Sturmian bounds for H₆⁵⁺ as a flat double fork

Nucleus 1 (charge 1) is at (0,0,1); nucleus 2 (charge 1) is at (0,0,−1); nuclei 3,4 (charge 1) are at height z = 2.6, 1 from the z axis, at azimuths 0° and 180°; nuclei 5,6 (charge 1) are at height z = −2.6, 1 from the z axis, at azimuths 0° and 180°. They are held fixed. An electron in ℝ³, at distances r₁, …, r₆ from them, has H = −½Δ − 1/r₁ − … − 1/r₆ in atomic units. We enclose its ground energy E.

Bounds are rounded outwards (lower ones down, upper ones up), and the ratios Mv/v up for E's lower bound and down for its upper one. Gaps and percentages of −E come from the printed bounds.

The point group D₂h makes the sites within {1,2} and {3–6} equivalent. The table gives the distances Rᵢⱼ, the potential of the other charges Zⱼ, and ⟨H⟩ (rounded up) in each nucleus's own 1s orbital. Distances, overlaps and matrices are shown rounded, but used unrounded.
site | to 1 | to 2 | to 3 | to 4 | to 5 | to 6 | Σ Zⱼ/Rᵢⱼ | 1s energy
1 | 0 | 2 | 1.89 | 1.89 | 3.74 | 3.74 | 2.10 | −2.49
3 | 1.89 | 3.74 | 0 | 2 | 5.2 | 5.57 | 1.67 | −2.10
Site 1 gives E ≤ −2.49, and merging all 6 units of charge gives E ≥ −18.

In the inner product of −½Δ + k²/2, k/rᵢ = Σₙ Pᵢₙ/n, where Pᵢₙ projects on the n² Sturmians of shell n about site i (hydrogen orbitals, all with exponent k). So H ≥ −k²/2 exactly when K = Σ ZᵢPᵢₙ/n is at most k (Birman–Schwinger). Past shell N, replacing 1/n by 1/(N+1) raises K and gives a lower bound on E, while replacing it by 0 gives an upper bound. As Σₙ Pᵢₙ = 1, either leaves a finite matrix.

For N = 1, K ≤ 3 + ½Σ ZᵢPᵢ₁, and that sum's nonzero eigenvalues are those of Mᵢⱼ = S(Rᵢⱼ)Zⱼ, with the overlap S(R) = (1+kR)e^(−kR). For a positive v, the top one lies between the least and greatest (Mv)ᵢ/vᵢ (Collatz–Wielandt). At k = 3.55, S(1.89) = 0.0095, S(2) = 0.0067 and the rest are under 0.0005. With v = 1 the greatest ratio is 1.026. So K ≤ 3 + 1.026/2 ≤ 3.55, and E ≥ −6.30125.
For the upper bound, K ≥ Σ ZᵢPᵢ₁. At k = 1.5, S(1.89) = 0.226, S(2) = 0.199, S(3.74) = 0.024, S(5.2) = 0.0036 and S(5.57) = 0.0022. Here are M, with its columns summed over equivalent sites, and a v:
M | 1,2 | 3–6 | v | Mv/v
1 | 1.199 | 0.501 | 3 | 1.532
3 | 0.250 | 1.205 | 2 | 1.580
So K reaches 1.532 ≥ 1.5, and E ≤ −1.125.

More shells, with k tuned, give these bounds in interval arithmetic. Only functions invariant under D₂h are needed, as the ground state is positive.
N | functions | tail 6/(N+1) | lower | upper | gap/(−E) | time
1 | 2 | 3 | −6.17 | −1.17 | 187% | 20 ms
2 | 7 | 2 | −3.75 | −1.64 | 79% | 20 ms
3 | 17 | 3/2 | −3.06 | −2.04 | 38% | 10 ms
4 | 33 | 6/5 | −2.84 | −2.31 | 20% | 20 ms
6 | 90 | 6/7 | −2.71 | −2.58 | 4.9% | 30 ms
8 | 190 | 2/3 | −2.688 | −2.651 | 1.4% | 70 ms
12 | 567 | 6/13 | −2.6798 | −2.6707 | 0.34% | 0.5 s
16 | 1260 | 6/17 | −2.6780 | −2.6738 | 0.16% | 2.6 s
18 | 1755 | 6/19 | −2.6776 | −2.6745 | 0.12% | 4.5 s
From N = 12 to 18 the gap falls like N^−2.7. The upper bound passes site 1's −2.49 by N = 6. An uncertified Ritz calculation in 294 Gaussians gives −2.6764.

A cut only misprices the weight beyond it. Here, uncertified, are the N = 18 trial state's weights ⟨Pᵢₙ⟩ in percent, the Gaussians' ⟨1/rᵢ⟩ = −∂E/∂Zᵢ, and the same derivative of the N = 2 lower bound.
site | n=1 | 2 | 3 | 4 | 5 | n>5 | ⟨1/rᵢ⟩ | at N=2
1 | 32.7 | 24.2 | 18.4 | 13.7 | 6.6 | 4.4 | 0.809 | 1.25
3 | 5.2 | 12.0 | 20.4 | 19.6 | 13.9 | 28.9 | 0.427 | 1.03
So ⟨−½Δ⟩ ≈ −2.676 + 2×0.809 + 4×0.427 ≈ 0.65. Cutting only some sites from 12 shells to 2 drops the lower bound from −2.680 to −3.438 for {3–6} (28% of −E) and −2.794 for {1,2} (4.3%).

Changing the charge of {3–6}, at N = 12:
charge | E
0.25 | [−1.4817, −1.4779]
0.5 | [−1.8676, −1.8623]
0.75 | [−2.2646, −2.2579]
1 | [−2.6798, −2.6707]
1.25 | [−3.128, −3.111]
1.5 | [−3.634, −3.594]
E is concave in it, with slope −4⟨1/r₃⟩. So the chords from 1 to 0.75 and 1.25 prove 0.40 ≤ ⟨1/r₃⟩ ≤ 0.458.